Band bottom of a rectangular array of quantum dots with plane group pm

A particle in the infinite continuum has H = −∇²/(4π²) + V. The cell is spanned by perpendicular vectors of lengths 1 and 1.25. With centres in fractional coordinates, V = −5 in discs of radius 0.16 centred at (1/4, 0.2) and (3/4, 0.2); V = −5 in a disc of radius 0.11 centred at (1/2, 3/4); and V = 0 elsewhere. Bound its least energy E₀.

Bounds are rounded outwards (lower ones down, upper ones up), and each term in a sum's upper bound is rounded up. Percentage widths come from the printed numbers.

The discs fill f = 2×π×0.16²/1.25 ≈ 0.12868 and π×0.11²/1.25 ≈ 0.03041 of the cell. So ⟨V⟩ ≈ −0.7955, its variance is σ² ≈ 3.3445, and −5 ≤ E₀ ≤ −0.79. Wave vectors are listed in the reciprocal basis, so exp(2πi G·r) is periodic for integers G = (h, j), and |G|² = h² + 0.64j². The ground state is periodic, and every wave but the constant has kinetic energy t = |G|² ≥ 0.64. Temple's bound fails, since 0.64 − 5 doesn't exceed ⟨V⟩. Capping all those t at 0.64 lowers H to 0.64 + V minus 0.64 times the projector on the constant. So E is a lower bound if 0.64 + V − E is positive, with harmonic mean at least 0.64. At E = −4.48 that mean is 1/(0.12868/0.12 + 0.03041/0.12 + 0.84091/5.12) ≈ 0.671.

The Fourier coefficients are V(G) = Σ V f F S, where F = 2J₁(x)/x at x = 2π|G| × radius, and S is the mean of exp(−2πi G·r) over the centres. Let w sum |V(G)|² over a set of equivalent G, so that by Parseval the w total σ². Off the constant, H ≥ t − 5, so by the Schur complement any E below −4.36 with Σ w/(t − 5 − E) ≤ ⟨V⟩ − E is a lower bound. Try E = −4.51, with F and w calculated from unrounded values:

G | count | t | x | F | S | w | w/(t − 0.49) ≤
(0, 1) | 2 | 0.64 | 0.80, 0.55 | 0.921, 0.962 | 0.309 − 0.951i, i | 0.4156 | 2.771
(1, 0) | 2 | 1 | 1.01, 0.69 | 0.879, 0.941 | 0, −1 | 0.0410 | 0.081
(1, 1) | 4 | 1.64 | 1.29, 0.89 | 0.807, 0.905 | 0, −i | 0.0758 | 0.066
(0, 2) | 2 | 2.56 | 1.61, 1.11 | 0.710, 0.855 | −0.809 − 0.588i, −1 | 0.6427 | 0.311
(1, 2) | 4 | 3.56 | 1.90, 1.30 | 0.613, 0.802 | 0, 1 | 0.0595 | 0.020
(2, 0) | 2 | 4 | 2.01, 1.38 | 0.573, 0.779 | −1, 1 | 0.125 | 0.036
(2, 1) | 4 | 4.64 | 2.17, 1.49 | 0.518, 0.747 | −0.309 + 0.951i, i | 0.7837 | 0.189
(0, 3) | 2 | 5.76 | 2.41, 1.66 | 0.429, 0.693 | −0.809 + 0.588i, −i | 0.106 | 0.021

The remaining 1.095, or 33% of σ², has t ≥ 6.56 and adds at most 0.181. The total, 3.676, is under ⟨V⟩ − E ≥ 3.714, so E₀ ≥ −4.51, which is worse than −4.48.

Now keep all waves below t = Λ, and write [g] for a function's matrix in them. Schur's bound subtracts ([V²] − [V]²)/(Λ − 5 − E) from [V]. Capping the kinetic energy at Λ replaces [V] by [1/(Λ + V − E)]⁻¹ − Λ + E, since a positive g is at least [1/g]⁻¹. Either way, E is a lower bound if t plus that matrix has no eigenvalue below E.

waves | Λ | Ritz (upper) | Schur | capped | width/(⟨V⟩ − E₀) | time
1 | 0.640 | −0.79 | −5.14 | −4.48 | 207% | 6 ms
9 | 2.56 | −1.40 | −4.44 | −3.44 | 115% | 8 ms
23 | 6.56 | −2.31 | −3.09 | −2.76 | 25% | 8 ms
71 | 18.6 | −2.556 | −2.629 | −2.619 | 3.5% | 24 ms
199 | 51.6 | −2.570 | −2.585 | −2.585 | 0.84% | 0.1 s
603 | 153 | −2.5742 | −2.5769 | −2.5769 | 0.15% | 2.4 s

So −2.5769 ≤ E₀ ≤ −2.5742. From 71 waves on, the width falls about as Λ^−1.5. The Ritz state has kinetic energy 1.3, and 77% and 0.020% of its weight in the two sets of discs, which fill 13% and 3.0%.

Second-order perturbation theory has Σw/t ≈ 0.649 + 0.041 + 0.046 + 0.251 + 0.017 + 0.031 + 0.169 + 0.018, plus at most 0.167. Its energy, in [−2.19, −2.01], is provably too high.

At other strengths:

V scaled by | ⟨V⟩ | capped, one wave | E₀ from 199 waves
−1 | 0.80 | 0.09 | [0.284, 0.287]
0.25 | −0.20 | −0.78 | [−0.307, −0.305]
1 | −0.80 | −4.48 | [−2.585, −2.570]
4 | −3.18 | −19.47 | [−16.289, −16.197]